Free energy of a mixed-spin Heisenberg cluster of four sites

Quantum spins a, b, c of size 3/2 and d of size 1/2 have H = ΣJ S·S′ = a·d + b·c + b·d + c·d. With ħ and Boltzmann's constant 1, bound F = −T ln Z at T = 1.

Bounds are rounded outwards (lower ones down, upper ones up), and the gaps between them come from the printed numbers.

There are 4³ × 2 = 128 states. With X = S(S + 1) = 15/4 and 3/4, the means mₙ of Hⁿ over them are m₁ = 0, m₂ = ΣJ²XX′/3 = (3×(3/4)×(15/4) + (15/4)²)/3 = 15/2 and, with one triangle, bcd, m₃ = (2/3)ΣΠ(JX) − ΣJ³XX′/6 = (2/3)(675/64) − (45/2)/6 = 105/32. Exact integer traces give the next ones as 3645/32, 8205/128, 258555/128, 421575/512.

Adding angular momenta, a·d ≥ −5/4 and (b·c + b·d + c·d) ≥ −15/4, so H ≥ −5. Parallel spins give the ceiling 9/2.

Z/128 is the mean over the spectrum of φ(x) = exp(−x), whose derivatives alternate in sign. A Gauss, Radau or Lobatto rule replaces the spectrum by a few weighted nodes with the same first K moments. It fixes none, one or both of those two ends as nodes, and the others are the roots of an orthogonal polynomial. By Hermite's remainder it overestimates Z if it has a node at −5, and otherwise underestimates it.
K = 2: Radau gives (3/13) φ(−5) + (10/13) φ(3/2) ≈ 34.25 + 0.17, so F ≥ −8.391.
   Radau gives (27/37) φ(−5/3) + (10/37) φ(9/2) ≈ 3.864 + 0.003, so F ≤ −6.204.
K = 3: Lobatto gives (69/551) φ(−5) + 0.6662 φ(−15/32) + (210/1007) φ(9/2) ≈ 18.59 + 1.06 + 0.002, so F ≥ −7.831.
   Gauss, from the roots of 16x² − 7x − 120, gives 0.5398 φ((7 − √7729)/32) + 0.4602 φ((7 + √7729)/32) ≈ 6.767 + 0.024, so F ≤ −6.767.
K = 4: Radau, from the roots of 2016x² − 4720x − 9363, gives 0.089067 φ(−5) + 0.58208 φ(−1.282) + 0.32885 φ(3.623) ≈ 13.22 + 2.10 + 0.01, so F ≥ −7.582.
   Radau, from the roots of 1840x² + 4952x − 4205, gives 0.33126 φ(−3.3695) + 0.49535 φ(0.6782) + 0.17339 φ(9/2) ≈ 9.628 + 0.251 + 0.002, so F ≤ −7.142.
K = 5: Lobatto, from the roots of 6814x² + 3043x − 22742, gives 0.065556 φ(−5) + 0.44105 φ(−2.064) + 0.34073 φ(1.617) + 0.15266 φ(9/2) ≈ 9.73 + 3.47 + 0.07 + 0.002, so F ≥ −7.438.
   Gauss, from the roots of x³ + 0.18395x² − 15.268x − 4.6609, gives 0.22776 φ(−3.8421) + 0.51197 φ(−0.3060) + 0.26027 φ(3.964) ≈ 10.619 + 0.695 + 0.005, so F ≤ −7.278.
K = 6: Radau, from the roots of x³ − 1.8094x² − 10.601x + 4.5969, gives 0.050538 φ(−5) + 0.31360 φ(−2.7163) + 0.40822 φ(0.4113) + 0.22764 φ(4.114) ≈ 7.501 + 4.743 + 0.271 + 0.004, so F ≥ −7.380.
   Radau, from the roots of x³ + 2.6596x² − 8.6053x − 10.319, gives 0.16937 φ(−4.1368) + 0.4682 φ(−1.005) + 0.22788 φ(2.482) + 0.13456 φ(9/2) ≈ 10.60 + 1.28 + 0.02 + 0.001, so F ≤ −7.328.

Twenty traces took <0.01 s. Gaps are relative to −T ln 128 − F, which is 2.51 at the last row's midpoint, and K = 11 is skipped.
K | F ≥ | F ≤ | gap
6 | −7.380 | −7.328 | 2.1%
7 | −7.365 | −7.351 | 0.56%
8 | −7.3609 | −7.3574 | 0.14%
9 | −7.35908 | −7.35834 | 0.029%
10 | −7.35885 | −7.35870 | 0.0060%
12 | −7.3587770 | −7.3587720 | 0.00020%
13 | −7.35877530 | −7.35877450 | 3.2×10⁻⁵%
For the lower bound at K = 6, the bond-by-bond floor −15/2 gives −7.501.

The susceptibility has χT = tr M²e^(−H/T)/Z, with M = ΣSᶻ. The same rules bound that trace, on the spectrum weighted by M², and it is divided by the opposite bound on Z. The mean of M² over all states is ΣX/3 = 4, that of M²H is (2/9)ΣJXX′ = 5, and higher powers of H give 565/16, 3175/32, 37645/64, 243865/128. With K = 12:
T | F ≥ | F ≤ | χT ≥ | χT ≤
4 | −20.284 | −20.283 | 2.955 | 2.956
2 | −11.277 | −11.276 | 2.311 | 2.312
1 | −7.359 | −7.358 | 1.668 | 1.669
1/2 | −5.862 | −5.860 | 1.210 | 1.217
1/4 | −5.34 | −5.31 | 0.81 | 1.03